A ladder of bounds on the lowest ¹A′, ³A′ and ³A″ levels of CHeH⁷⁺ (equilateral triangle, R = 0.8 bohr)

Two electrons move in the continuum around fixed nuclei: C, He and H form an equilateral triangle of side R, where R = 0.8. In atomic units Ĥ = h₁ + h₂ + 1/r₁₂, with h = −∇²/2 − 6/r_C − 2/r_He − 1/r_H. Energies omit the nuclear repulsion, 2/0.8 + 6/0.8 + 12/0.8 = 25. The point group is Cs, with C at (0.24, 0, 0), He at (−0.52, 0.26, 0) and H at (−0.37, −0.52, 0). In each of the sectors ¹A′ (totally symmetric), ³A′ and ³A″ (transforming like z), the levels are E₀ ≤ E₁ ≤ …, with each multiplet counted once. Enclose E₀.

Bounds are rounded outwards (lower ones and ρ down, upper ones up). Percentage gaps come from the printed numbers.

The simplest bound unites the centres. With the hydrogen-like g_A = −∇²/2 − 9/r_A, h = (2/3)g_C + (2/9)g_He + (1/9)g_H, so dropping the repulsion and filling each g's shells gives at least −81 for singlets (1s²) and −50.625 for triplets (1s 2s). The states of h below −1.93 are counted by the eigenvalues above 1 of its Birman–Schwinger kernel. Expanding that in 1950 Sturmians, with a bound on the rest, shows that eigenvalue number 31 is at most 0.951, so there are only 30: 20×a′ + 10×a″. Gaussian orbitals |i⟩ approximate those, and 7×a′ + 3×a″ more allow for correlation. Bounds on their residuals prove h ≥ Σ eᵢ|i⟩⟨i| − 1.93(1 − P), where P projects on all 40. These are the main ones used below, with their radius about the centre of charge, their mean inverse distance from each kind of centre (which shows where they sit) and their e:

orbital | √⟨r²⟩ | ⟨1/r_C⟩ | ⟨1/r_He⟩ | ⟨1/r_H⟩ | e
1a′ | 0.364 | 5.98 | 1.28 | 1.27 | −21.794
2a′ | 0.692 | 1.67 | 2.50 | 1.55 | −10.023
3a′ | 0.788 | 1.60 | 1.24 | 1.64 | −8.099
1a″ | 0.805 | 1.64 | 1.14 | 1.10 | −7.646
4a′ | 1.0 | 1.63 | 0.82 | 0.84 | −6.864
5a′ | 1.1 | 1.18 | 1.41 | 1.05 | −5.045
2a″ | 1.3 | 0.96 | 0.99 | 0.86 | −4.431
3a″ | 1.4 | 0.87 | 0.80 | 0.86 | −4.143
4a″ | 1.8 | 0.81 | 0.65 | 0.64 | −3.738

¹A′ has 27·28/2 (a′⊗a′) + 13·14/2 (a″⊗a″) = 469 configurations. ³A′ has 27·26/2 (a′⊗a′) + 13·12/2 (a″⊗a″) = 429 configurations. ³A″ has 27·13 (a′⊗a″) = 351 configurations. Without repulsion a configuration has its bare energy, the sum of its e. A state with an electron outside P is only known to lie above −21.794 − 1.93 = −23.724, a ceiling on every bound from these orbitals. Bazley's projection restores part of the repulsion: by Cauchy–Schwarz, 1/r₁₂ is at least the operator that is (Q r₁₂ Q)⁻¹ on a set Q of configurations and 0 elsewhere, so that replacement lowers every level.

Alone in Q, a configuration is lifted by 1/⟨r₁₂⟩, which is less than its true ⟨1/r₁₂⟩, while the others stay at their bare energies. The lowest few are:

sector | configuration | bare | ⟨r₁₂⟩ | bare + 1/⟨r₁₂⟩ | ⟨1/r₁₂⟩
¹A′ | (1a′)² | −21.794 − 21.794 = −43.588 | 0.3664 | −40.86 | 3.73
¹A′ | 1a′ 2a′ | −21.794 − 10.023 = −31.817 | 0.7920 | −30.55 | 1.68
¹A′ | 1a′ 3a′ | −21.794 − 8.099 = −29.893 | 0.7733 | −28.60 | 1.68
¹A′ | 1a′ 4a′ | −21.794 − 6.864 = −28.658 | 0.8915 | −27.54 | 1.57
³A′ | 1a′ 2a′ | −21.794 − 10.023 = −31.817 | 0.8382 | −30.62 | 1.38
³A′ | 1a′ 3a′ | −21.794 − 8.099 = −29.893 | 0.8237 | −28.68 | 1.44
³A′ | 1a′ 4a′ | −21.794 − 6.864 = −28.658 | 0.9187 | −27.57 | 1.29
³A′ | 1a′ 5a′ | −21.794 − 5.045 = −26.839 | 1.125 | −25.95 | 1.09
³A″ | 1a′ 1a″ | −21.794 − 7.646 = −29.440 | 0.8163 | −28.21 | 1.46
³A″ | 1a′ 2a″ | −21.794 − 4.431 = −26.225 | 1.293 | −25.45 | 0.929
³A″ | 1a′ 3a″ | −21.794 − 4.143 = −25.937 | 1.337 | −25.19 | 0.869
³A″ | 1a′ 4a″ | −21.794 − 3.738 = −25.532 | 1.663 | −24.93 | 0.761

With Q made of all configurations of the lowest orbitals (13 s in all), each sector's first two levels are bounded as follows:

orbitals | size of Q in ¹A′ | E₀ ≥ | E₁ ≥ | size of Q in ³A′ | E₀ ≥ | E₁ ≥ | size of Q in ³A″ | E₀ ≥ | E₁ ≥
1 | 1 | −40.859 | −31.817 | 0 | −31.817 | −29.893 | 0 | −29.440 | −26.225
2 | 3 | −40.806 | −30.516 | 1 | −30.624 | −29.893 | 0 | −29.440 | −26.225
3 | 6 | −40.801 | −30.512 | 3 | −30.624 | −28.677 | 0 | −29.440 | −26.225
4 | 7 | −40.797 | −30.510 | 3 | −30.624 | −28.677 | 3 | −28.213 | −26.225
6 | 16 | −40.737 | −30.481 | 10 | −30.597 | −28.665 | 5 | −28.205 | −26.225
9 | 31 | −40.721 | −30.443 | 22 | −30.572 | −28.653 | 14 | −28.190 | −25.937
13 | 55 | −40.718 | −30.441 | 42 | −30.571 | −28.618 | 36 | −28.154 | −25.434
30 | 265 | −40.688 | −30.420 | 235 | −30.556 | −28.603 | 200 | −28.137 | −25.402
35 | 366 | −40.620 | −30.344 | 331 | −30.523 | −28.592 | 264 | −28.131 | −25.374
40 | 469 | −40.348 | −30.283 | 429 | −30.489 | −28.526 | 351 | −28.055 | −25.356

For a normalized ψ of K symmetrized correlated Gaussians, λ = ⟨Ĥ⟩ is an upper bound and r = (Ĥ − λ)ψ is the residual. If λ < ρ ≤ E₁, then (Ĥ − E₀)(Ĥ − ρ) ≥ 0, which gives Temple's E₀ ≥ λ − ‖r‖²/(ρ − λ). Even with half its kinetic energy, h is certified to stay above −42. So with T the electrons' kinetic energy and any s > 0, Ĥ + c ≥ (T + s)/2 for c = 84 + s/2. Dividing the product by Ĥ + c discounts the residual's short wavelengths, and gives the weighted bound E₀ ≥ λ − μ(ρ + c)/(ρ − λ) for a certified μ ≥ 2⟨r|(T + s)⁻¹|r⟩. Both norms are rounded up far enough to cover the rounding of λ.

¹A′ has ρ = −30.29, s = 20 and c = 94:

K | λ | ‖r‖² | μ | Temple's bound | weighted bound | seconds
2 | −39.213 | 629 | 1.65 | −109.8 | −50.994 | 0.03
4 | −39.789 | 433 | 0.449 | −85.4 | −42.801 | 0.05
8 | −39.963 | 205 | 0.0693 | −61.2 | −40.420 | 0.1
16 | −39.9874 | 97.9 | 0.0136 | −50.1 | −40.0768 | 0.2
32 | −39.9923 | 45.4 | 0.00168 | −44.68 | −40.0034 | 0.5
64 | −39.99296 | 16.8 | 0.000167 | −41.73 | −39.99406 | 1.5
128 | −39.993020 | 7.17 | 1.53×10⁻⁵ | −40.732 | −39.993121 | 5.1

In the last row ρ − λ = 9.703020, so the weighted bound subtracts 1.53×10⁻⁵·63.71/9.703020 ≤ 0.000101.

³A′ has ρ = −28.526, s = 20 and c = 94:

K | λ | ‖r‖² | μ | Temple's bound | weighted bound | seconds
4 | −30.045 | 285 | 0.470 | −217.7 | −50.304 | 0.04
8 | −30.306 | 203 | 0.214 | −144.4 | −38.178 | 0.1
16 | −30.426 | 120 | 0.0635 | −93.6 | −32.615 | 0.2
32 | −30.454 | 55.4 | 0.0116 | −59.2 | −30.848 | 0.6
64 | −30.4593 | 21.1 | 0.00141 | −41.4 | −30.5071 | 1.7
128 | −30.45989 | 9.76 | 0.000180 | −35.51 | −30.46599 | 5.2
256 | −30.45995 | 5.24 | 3.07×10⁻⁵ | −33.17 | −30.46099 | 20

In the last row ρ − λ = 1.93395, so the weighted bound subtracts 3.07×10⁻⁵·65.474/1.93395 ≤ 0.00104.

³A″ has ρ = −25.356, s = 20 and c = 94:

K | λ | ‖r‖² | μ | Temple's bound | weighted bound | seconds
4 | −27.824 | 261 | 0.349 | −133.6 | −37.531 | 0.07
8 | −27.977 | 140 | 0.0668 | −81.4 | −29.727 | 0.2
16 | −28.012 | 86.0 | 0.0197 | −60.4 | −28.522 | 0.4
32 | −28.0204 | 33.4 | 0.00319 | −40.6 | −28.1026 | 1.2
64 | −28.0216 | 15.3 | 0.000671 | −33.77 | −28.0389 | 2.9
128 | −28.02183 | 6.93 | 0.000191 | −30.63 | −28.02675 | 8.3
256 | −28.02189 | 6.20 | 5.30×10⁻⁵ | −30.35 | −28.02326 | 31

In the last row ρ − λ = 2.66589, so the weighted bound subtracts 5.30×10⁻⁵·68.644/2.66589 ≤ 0.00137.

Here are the lower bounds together. In brackets is each one's gap to the best upper bound, relative to the ionization energy (the ion's ground energy, from a separate trial function, less this level's upper bound: −21.783 + 39.993 = 18.210 for ¹A′, −21.783 + 30.459 = 8.676 for ³A′, −21.783 + 28.021 = 6.238 for ³A″).

method | ¹A′ | ³A′ | ³A″
united centres | −81 (225%) | −50.625 (232%) | −50.625 (362%)
bare | −43.588 (20%) | −31.817 (16%) | −29.440 (23%)
Bazley, one configuration | −40.859 (4.8%) | −30.624 (1.9%) | −28.215 (3.1%)
Bazley, 40 orbitals | −40.348 (1.9%) | −30.489 (0.33%) | −28.055 (0.53%)
Temple | −40.732 (4.1%) | −33.17 (31%) | −30.35 (37%)
weighted | −39.993121 (0.00055%) | −30.46099 (0.012%) | −28.02326 (0.022%)
E₀ ∈ | [−39.993121, −39.993020] | [−30.46099, −30.45995] | [−28.02326, −28.02189]

³A′ − ¹A′ is in [9.532030, 9.533171], and the first row whose bound on ³A′ proves that order is "bare". ³A″ − ¹A′ is in [11.969760, 11.971231], and the first row whose bound on ³A″ proves that order is "bare". Adding 25 for the centres puts ¹A′ above −14.994, at least 17.353 above separated ground-state C⁴⁺ + He²⁺ + H⁺ (at most −(6 − 5/16)² ≤ −32.347, by a screened 1s² trial function). Adding 25 for the centres puts ³A′ above −5.461, at least 14.539 above separated ground-state C⁵⁺ + He⁺ + H⁺ (−18 − 2 = −20). The lowest triplet is ³A′, as the same methods give ³A″ ≥ −28.02326. The last trial functions have these means, which are not bounds (Σ runs over the electrons, and equivalent centres are averaged):

state | kinetic energy | r₁₂ | 1/r₁₂ | Σ1/r_C | Σ1/r_He | Σ1/r_H
¹A′ | 32.177 | 0.398 | 3.416 | 11.315 | 2.574 | 2.548
³A′ | 23.764 | 0.877 | 1.312 | 7.535 | 3.768 | 2.790
³A″ | 22.317 | 0.886 | 1.348 | 7.429 | 2.388 | 2.339